Thermal magnetization of the spin-½ Ising antiferromagnet in a tilted field on the pyrochlore lattice at T = 6

The infinite pyrochlore lattice has sites A, B, C and D in each cell (x,y,z). The bonds are A–B, A–B(−1,0,0), A–C, A–C(0,−1,0), A–D, A–D(0,0,−1), B–C, B–C(1,−1,0), B–D, B–D(1,0,−1), C–D, C–D(0,1,−1) and their translates, where a bare letter means cell 0. Each site has Pauli matrices X, Y, Z, and H is the sum of ZᵢZⱼ over bonds and −2 Xᵢ − Zᵢ over sites. Bound ⟨Z₁⟩, where spin 1 is on A, in any equilibrium state at temperature T = 6 that has all of H's symmetries.

Bounds are rounded outwards (lower ones down, upper ones up), unless marked "about". Gaps come from the printed numbers.

In equilibrium no local operator a can lower the free energy, which gives the energy–entropy balance ⟨a†[H,a]⟩/T ≥ ⟨a†a⟩ ln(⟨a†a⟩/⟨aa†⟩). The right side is convex, and so at least its tangent (1 + t)⟨a†a⟩ − c⟨aa†⟩ whenever c ≥ eᵗ.

Number the nearby sites 2 = B, 3 = B(−1,0,0), 4 = C, 5 = C(0,−1,0), 6 = D, 7 = D(0,0,−1), 8 = A(1,0,0), 9 = C(1,−1,0), 10 = D(1,0,−1). Then [H, X₁] = 2iY₁Z₂ + 2iY₁Z₃ + 2iY₁Z₄ + 2iY₁Z₅ + 2iY₁Z₆ + 2iY₁Z₇ − 2iY₁ and [H, Z₁] = 4iY₁, and so on. Symmetry, with complex conjugation, reduces the averages needed below to m₁ = ⟨Z₁⟩, m₂ = ⟨Z₁Z₂⟩, m₃ = ⟨X₁⟩, m₄ = ⟨X₁Z₂⟩, m₅ = ⟨Z₁Z₂Z₃⟩, m₆ = ⟨Z₁Z₂Z₄⟩, m₇ = ⟨Z₁Z₂Z₅⟩, m₈ = ⟨Z₂Z₃⟩ and m₉ = ⟨Z₂Z₅⟩. Each inequality is scaled to whole numbers.

For a lower bound:
a = X₁X₂ + iX₁Y₂ + iY₁X₂ − Y₁Y₂ has ⟨a†a⟩ = 4 − 8m₁ + 4m₂, ⟨aa†⟩ = 4 + 8m₁ + 4m₂ and ⟨a†[H,a]⟩ = −16 + 112m₁ − 128m₂ + 16m₃ − 16m₄ + 16m₅ + 32m₆ + 32m₇ − 16m₈ − 32m₉, and with t = 1/4, c = 9/7 gives −53 + 818m₁ − 445m₂ + 56m₃ − 56m₄ + 56m₅ + 112m₆ + 112m₇ − 56m₈ − 112m₉ ≥ 0.
a = X₂ + iY₂ + Z₁X₂ + iZ₁Y₂ has ⟨a†a⟩ = 4 − 4m₂, ⟨aa†⟩ = 4 + 8m₁ + 4m₂ and ⟨a†[H,a]⟩ = 40m₁ − 24m₂ + 16m₃ − 8m₅ − 16m₆ − 16m₇ + 8m₈ + 16m₉, and with t = 1/2, c = 5/3 gives 1 + 30m₁ + 13m₂ + 4m₃ − 2m₅ − 4m₆ − 4m₇ + 2m₈ + 4m₉ ≥ 0.
a = X₂ + iY₂ + Z₂ + iZ₁Y₂ has ⟨a†a⟩ = 4 − 2m₂ + 2m₃ + 2m₄, ⟨aa†⟩ = 4 + 4m₁ + 2m₂ − 2m₃ − 2m₄ and ⟨a†[H,a]⟩ = 8 + 26m₁ − 24m₂ + 14m₃ + 20m₄ − 4m₅ − 8m₆ − 8m₇ + 4m₈ + 8m₉, and with t = 1, c = 11/4 gives 26 + 92m₁ + 33m₂ − 43m₃ − 37m₄ − 4m₅ − 8m₆ − 8m₇ + 4m₈ + 8m₉ ≥ 0.
a = X₂ + iY₂ + Z₁X₂ + iZ₁Y₂, again, with t = 1, c = 11/4 gives 9 + 86m₁ + 45m₂ + 8m₃ − 4m₅ − 8m₆ − 8m₇ + 4m₈ + 8m₉ ≥ 0.
Stationarity, ⟨[H, Y₂]⟩ = 0, gives 2m₁ − m₃ + 6m₄ = 0.
Added with weights 3, 47, 8, 10, 78, these make 186 + 5616m₁ − 10m₂ + 14m₃ + 4m₄ + 2m₅ + 4m₆ + 4m₇ − 2m₈ − 4m₉ ≥ 0. As no m exceeds 1 in size, m₁ ≥ −115/2808, about −0.041.

For an upper bound:
a = X₂ − iY₂ + Z₂ has ⟨a†a⟩ = 3 + 2m₁ − 2m₃, ⟨aa†⟩ = 3 − 2m₁ + 2m₃ and ⟨a†[H,a]⟩ = −4 − 24m₁ − 24m₂ + 6m₃ + 12m₄, and with t = −1/8, c = 23/26 gives −199 − 2346m₁ − 1248m₂ + 1410m₃ + 624m₄ ≥ 0.
a = X₂ − iY₂ − Z₂ has ⟨a†a⟩ = 3 + 2m₁ + 2m₃, ⟨aa†⟩ = 3 − 2m₁ − 2m₃ and ⟨a†[H,a]⟩ = 12 − 16m₁ − 24m₂ + 10m₃ − 12m₄, and with t = 1/2, c = 5/3 gives 15 − 54m₁ − 24m₂ − 28m₃ − 12m₄ ≥ 0.
a = X₂ − iY₂ − Z₁X₂ + iZ₁Y₂ has ⟨a†a⟩ = 4 − 4m₂, ⟨aa†⟩ = 4 − 8m₁ + 4m₂ and ⟨a†[H,a]⟩ = 16 − 40m₁ − 40m₂ + 16m₃ + 8m₅ + 16m₆ + 16m₇ + 8m₈ + 16m₉, and with t = 1, c = 11/4 gives 17 − 86m₁ + 37m₂ + 8m₃ + 4m₅ + 8m₆ + 8m₇ + 4m₈ + 8m₉ ≥ 0.
a = X₁X₂ − iX₁Y₂ − iY₁X₂ − Y₁Y₂ has ⟨a†a⟩ = 4 + 8m₁ + 4m₂, ⟨aa†⟩ = 4 − 8m₁ + 4m₂ and ⟨a†[H,a]⟩ = 16 − 48m₁ − 96m₂ + 16m₃ + 16m₄ − 16m₅ − 32m₆ − 32m₇ − 16m₈ − 32m₉, and with t = 1, c = 11/4 gives 17 − 138m₁ − 39m₂ + 8m₃ + 8m₄ − 8m₅ − 16m₆ − 16m₇ − 8m₈ − 16m₉ ≥ 0.
Added with weights 1, 126, 218, 109, these make 7250 − 42940m₁ − 457m₂ + 498m₃ − 16m₄ ≥ 0. As no m exceeds 1 in size, m₁ ≤ 8221/42940, about 0.191.

Imposing this for every a on k connected sites, at 12 equally spaced t up to ±1.1, with stationarity and positive density matrices on k + 1 sites, is a semidefinite program. Gaps are relative to the last interval's midpoint, 0.0750.
k | shapes of k sites | unknown averages | m₁ ≥ | m₁ ≤ | gap | time
1 | 1 | 6 | −0.173 | 0.269 | 589% | 0.06 s
2 | 1 | 40 | −0.004 | 0.138 | 189% | 0.2 s
3 | 3 | 345 | 0.033 | 0.117 | 112% | 12 s

At k = 3, the range is [−0.959, 0.906] without the balance inequalities, [0.008, 0.167] with only the negative t, [0.025, 0.120] with only the positive t, and [0.031, 0.118] with four t up to ±0.9. Leaving out stationarity gives [0.022, 0.130]. At other temperatures, with the t spaced to suit, it is [0.027, 0.039] at T = 24, [0.037, 0.070] at T = 12, [0.022, 0.161] at T = 3 and [0.047, 0.166] at T = 3/2.